Deep tunnelling of CD₃ in 4-methoxypyridine

The CD₃ group of 4-methoxypyridine (SMILES COc1ccncc1), with the dihedral C–C–O–C near 5°, turns about its C–O bond. In cm⁻¹, on 2π-periodic functions,

H = −2.73 d²/dφ² + V, V = 1197(1 − cos 3φ)/2 − 179(1 − cos 6φ)/2.

V was fitted to MP2/def2-TZVP energies along a relaxed scan, and F = 2.73 comes from the reduced moment of inertia; the rounded numbers define H.

The ground state, of energy E₀, has period 2π/3. The lowest level whose state gains a phase exp(2πi/3) over that angle lies higher by δ. Bound δ without subtracting two energies. All claims are about this model, not about experiment.

Bounds on E₀, δ and the integrals M and R are rounded outwards (lower ones down, upper ones up), but the tabulated q± and ψ± to the nearest. Ratios, percentages and bounds on δ come from the printed numbers.

Put θ = 3φ, let ψ be the ground state, and write M = ∫ψ² dθ and R = ∫ψ⁻² dθ over one period. Write the other state as fψ, with f(θ + 2π) = exp(2πi/3)f(θ). Then δ = min 24.57∫ψ²|f′|²/∫ψ²|f|². Over any period f changes by √3|f|, so by Cauchy–Schwarz 3|f|² ≤ R∫ψ²|f′|², and δ ≥ 73.71/(MR). Since 4·179 < 1197, V rises all the way from θ = 0 to π, and ψ falls. Now try f = 1 + (exp(2πi/3) − 1)t, with t(θ) = R⁻¹∫₀^θ ψ⁻². It has |f|² = 1 − 3t(1 − t), and ψ²t ≤ θ/R up to π, so ∫ψ²|f|² ≥ M − 3π²/R and δ ≤ 73.71/(MR − 3π²).

A rough E₀ is enough. With c = cos θ, exp(2.25c) has local energy 295.1144 − 543.2175c + 303.3856c² ≥ 51.9, which is Barta's lower bound. The state cos^10(θ/2) has ⟨c⟩ = 10/11 and energy 24.57·10²/76 + 1197/22 − 179·21/(11·12) ≈ 32.33 + 54.41 − 28.48. So 51.9 ≤ E₀ ≤ 58.3.

Start at the barrier top with ψ = 1, ψ′ = 0, and follow ψ″ = qψ, q = (V − E₀)/24.57, into the well. By Sturm's comparison a larger q makes ψ larger. On 6 steps of 30°, use q₊ = (max V − 51.9)/24.57 or q₋ = (min V − 58.3)/24.57, with values of ψ± at each step's end:

θ | V | q₋ | q₊ | ψ₋ | ψ₊
180° to 150° | 1197.0 to 1072.1 | 41.26 | 46.61 | 14.5 | 17.9
150° to 120° | 1072.1 to 763.5 | 28.70 | 41.52 | 262 | 536
120° to 90° | 763.5 to 419.5 | 14.70 | 28.96 | 2340 | 9860
90° to 60° | 419.5 to 165.0 | 4.343 | 14.96 | 9580 | 89100
60° to 30° | 165.0 to 35.4 | −0.9307 | 4.603 | 19100 | 374000
30° to 0° | 35.4 to 0.0 | −2.373 | −0.6702 | held | 773000

The first entries are cosh(6.423π/6) and cosh(6.827π/6). ψ₋ is held constant from the step on which it would turn down, since the true ψ keeps rising. Integrating exactly, M ≤ 2∫ψ₊² ≤ 4.24×10¹¹ and R ≤ 2∫ψ₋⁻² ≤ 0.312, which already proves δ ≥ 5.57×10⁻¹⁰ cm⁻¹. The table refines the steps, and its starred rows use 58.133 ≤ E₀ ≤ 58.135, from 11 plane waves and a Schur complement.

steps | M | R | δ | upper/lower | time
6 | [6.51×10⁸, 4.24×10¹¹] | [0.292, 0.312] | [5.57×10⁻¹⁰, 3.88×10⁻⁷] | 700 | 2 ms
20 | [6.88×10⁹, 5.40×10¹⁰] | [0.2932, 0.2961] | [4.60×10⁻⁹, 3.66×10⁻⁸] | 8.0 | 2 ms
100 | [1.46×10¹⁰, 2.59×10¹⁰] | [0.2935, 0.2947] | [9.65×10⁻⁹, 1.73×10⁻⁸] | 1.79 | 9 ms
500 | [1.70×10¹⁰, 2.24×10¹⁰] | [0.29359, 0.29449] | [1.11×10⁻⁸, 1.48×10⁻⁸] | 1.33 | 40 ms
2500 | [1.75×10¹⁰, 2.17×10¹⁰] | [0.29362, 0.29447] | [1.15×10⁻⁸, 1.44×10⁻⁸] | 1.25 | 200 ms
2500* | [1.765×10¹⁰, 1.793×10¹⁰] | [0.294430, 0.294443] | [1.396×10⁻⁸, 1.419×10⁻⁸] | 1.016 | 200 ms
20000* | [1.7774×10¹⁰, 1.7809×10¹⁰] | [0.2944354, 0.2944372] | [1.4057×10⁻⁸, 1.4085×10⁻⁸] | 1.0020 | 1.4 s

At 2500 steps the rough E₀ accounts for 93% of ln(upper/lower). In the end E₀ is known to 0.002 cm⁻¹ and δ to 2.8×10⁻¹¹, or 0.20% of itself; subtraction would need both levels to 13 digits (uncertified, it gives 1.4071×10⁻⁸). Half a tunnelling period of the CD₃ group in 4-methoxypyridine is about 0.0012 s. Mathieu's deep-well formula 147.42·√(2/π)·s^(3/4)·exp(−4√s), with s = 1197/24.57 ≈ 48.7179 and the term −179(1 − cos 6φ)/2 ignored, gives 1.63×10⁻⁹, or 0.116 times the lower bound.

Gaps and ratios use the printed bounds unless stated. Intermediate decimals and uncertified values are each rounded from full precision. The final bounds are the row with 20000 steps, and the worked staircase is the first row.